Temple and Lehmann bounds for a Martin-type power law for bottom–charm mesons in the d wave

In the continuum in three dimensions, H = −0.4∇² + V(r), in GeV and GeV⁻¹, for a reduced mass of 1.25, with V(r) = 7r^(1/10) − 8. Bound the lowest level E with ℓ = 2, using N-term polynomials in r times r³ e^(−r) or in r² times r³ e^(−0.15r²) as reduced radial functions. Errors are relative to the kinetic energy.

Bounds are rounded outwards (lower ones down, upper ones up), and Temple's parameter ρ is rounded down. Errors and the gap come from the printed numbers.

Temple's bound, E ≥ ⟨H⟩ − σ²/(ρ − ⟨H⟩) with σ² = ⟨H²⟩ − ⟨H⟩², follows from (H − E)(H − ρ) ≥ 0. It needs a ρ above ⟨H⟩ and no higher than the rest of this sector's spectrum. Interval arithmetic shows V + 2.4/r² ≥ 0.8395 + 0.055310976/sinh²(0.19r) − 1.269595124 sech²(0.19r). That Pöschl–Teller potential, a constant plus 0.4[α²s(s − 1)/sinh²(αr) − α²b(b + 1) sech²(αr)] with α = 0.19, s = 2.52 and b = 8.89, adds 0.4[−α²(b − s − 2n)²] to that constant for n nodes. It therefore has its second level at 0.8395 + 0.4[−(0.19·4.37)²] ≈ 0.5637, so take ρ = 0.56. For reference, node counting gives 0.270525963 < E < 0.270525964, with a kinetic energy near 0.394. The tables give the N-term Ritz upper bound, that state's variance and Temple bound, and Lehmann's lower bound. Brackets give errors from the middle of the node count's interval.

For u = r³ e^(−r), Hu/u = 2.4/r − 8.4 + 7r^(1/10). ⟨1/r⟩ = 1/3 ≈ 0.33333333 and ⟨r^(1/10)⟩ ≈ 1.1260631, so ⟨H⟩ ≈ 0.282442. The square is 5.76/r² − 40.32/r + 33.6/r^(9/10) + 70.56 − 117.6r^(1/10) + 49r^(1/5), so ⟨H²⟩ ≈ 0.7680000 − 13.4400000 + 12.4051539 + 70.5600000 − 132.4250182 + 62.2269216 ≈ 0.095057 and σ² ≈ 0.015284. Temple subtracts 0.015284/0.27756 ≈ 0.05507.
With u normalized and ru added, the matrices of 1, H and H² are S ≈ [[1, 3.5], [3.5, 14]], H ≈ [[0.282442, 0.982668], [0.982668, 4.5298]] and G ≈ [[0.0950574, 0.279199], [0.279199, 1.67002]]. From the unrounded entries, Ritz's equation is λ² − 0.917321λ + 0.179297 ≈ 0. Lehmann's bound, the best Temple bound in the span, is the root below ρ of det(G − ρH − λ(H − ρS)), here λ² − 2.20956λ + 0.516311 ≈ 0.
N | Ritz | its σ² | its Temple bound | Lehmann
1 | 0.283 (3.2%) | 0.0153 | 0.227 (11%) | 0.227 (11%)
2 | 0.2824 (3.0%) | 0.0144 | 0.230 (10%) | 0.2655 (1.3%)
3 | 0.2721 (0.40%) | 0.00129 | 0.2676 (0.74%) | 0.26989 (0.16%)
4 | 0.270644 (0.030%) | 0.000447 | 0.2690 (0.39%) | 0.26999 (0.14%)
6 | 0.270545 (0.0048%) | 0.0000382 | 0.27041 (0.029%) | 0.270472 (0.014%)
8 | 0.27052648 (0.00013%) | 3.57×10⁻⁶ | 0.270514 (0.0030%) | 0.2705209 (0.0013%)
At N = 8 (0.1 s), the Ritz state's innermost 1% of probability carries 83% of σ², and its outermost 1% carries 4%. The node count's ρ = 0.575 would take Lehmann's bound to 0.2705223 (0.00093%).

For u = r³ e^(−0.15r²), Hu/u = −7.16 + 7r^(1/10) − 0.036r². ⟨r^(1/10)⟩ ≈ 1.1227345 and ⟨r²⟩ = 35/3 ≈ 11.666667, so ⟨H⟩ ≈ 0.279141. The square is 51.2656 − 100.24r^(1/10) + 49r^(1/5) + 0.51552r² − 0.504r^(21/10) + 0.001296r⁴, so ⟨H²⟩ ≈ 51.265600 − 112.542901 + 61.816312 + 6.014400 − 6.695988 + 0.226800 ≈ 0.084223 and σ² ≈ 0.006303. Temple subtracts 0.006303/0.2809 ≈ 0.02244.
Adding r²u gives S ≈ [[1, 11.6667], [11.6667, 175]], H ≈ [[0.279141, 3.1665], [3.1665, 60.6642]] and G ≈ [[0.0842229, 0.91166], [0.91166, 26.437]]. From the unrounded entries, Ritz's equation is λ² − 0.916169λ + 0.177612 ≈ 0. Lehmann's is λ² − 1.16966λ + 0.234365 ≈ 0.
N | Ritz | its σ² | its Temple bound | Lehmann
1 | 0.2792 (2.2%) | 0.00630 | 0.256 (3.7%) | 0.256 (3.7%)
2 | 0.2786 (2.0%) | 0.00627 | 0.256 (3.7%) | 0.256 (3.7%)
3 | 0.27123 (0.18%) | 0.001254 | 0.2668 (0.95%) | 0.2674 (0.79%)
4 | 0.27120 (0.17%) | 0.00116 | 0.2671 (0.87%) | 0.2675 (0.77%)
6 | 0.27065 (0.031%) | 0.000343 | 0.2694 (0.29%) | 0.26955 (0.25%)
8 | 0.270559 (0.0084%) | 0.000138 | 0.27008 (0.11%) | 0.27011 (0.11%)
At N = 8 (0.1 s), the Ritz state's innermost 1% of probability carries 58% of σ², and its outermost 1% carries 6%.

With ρ = 0.56, the tables give at best 0.2705209 ≤ E ≤ 0.27052648, a gap of 0.0014%.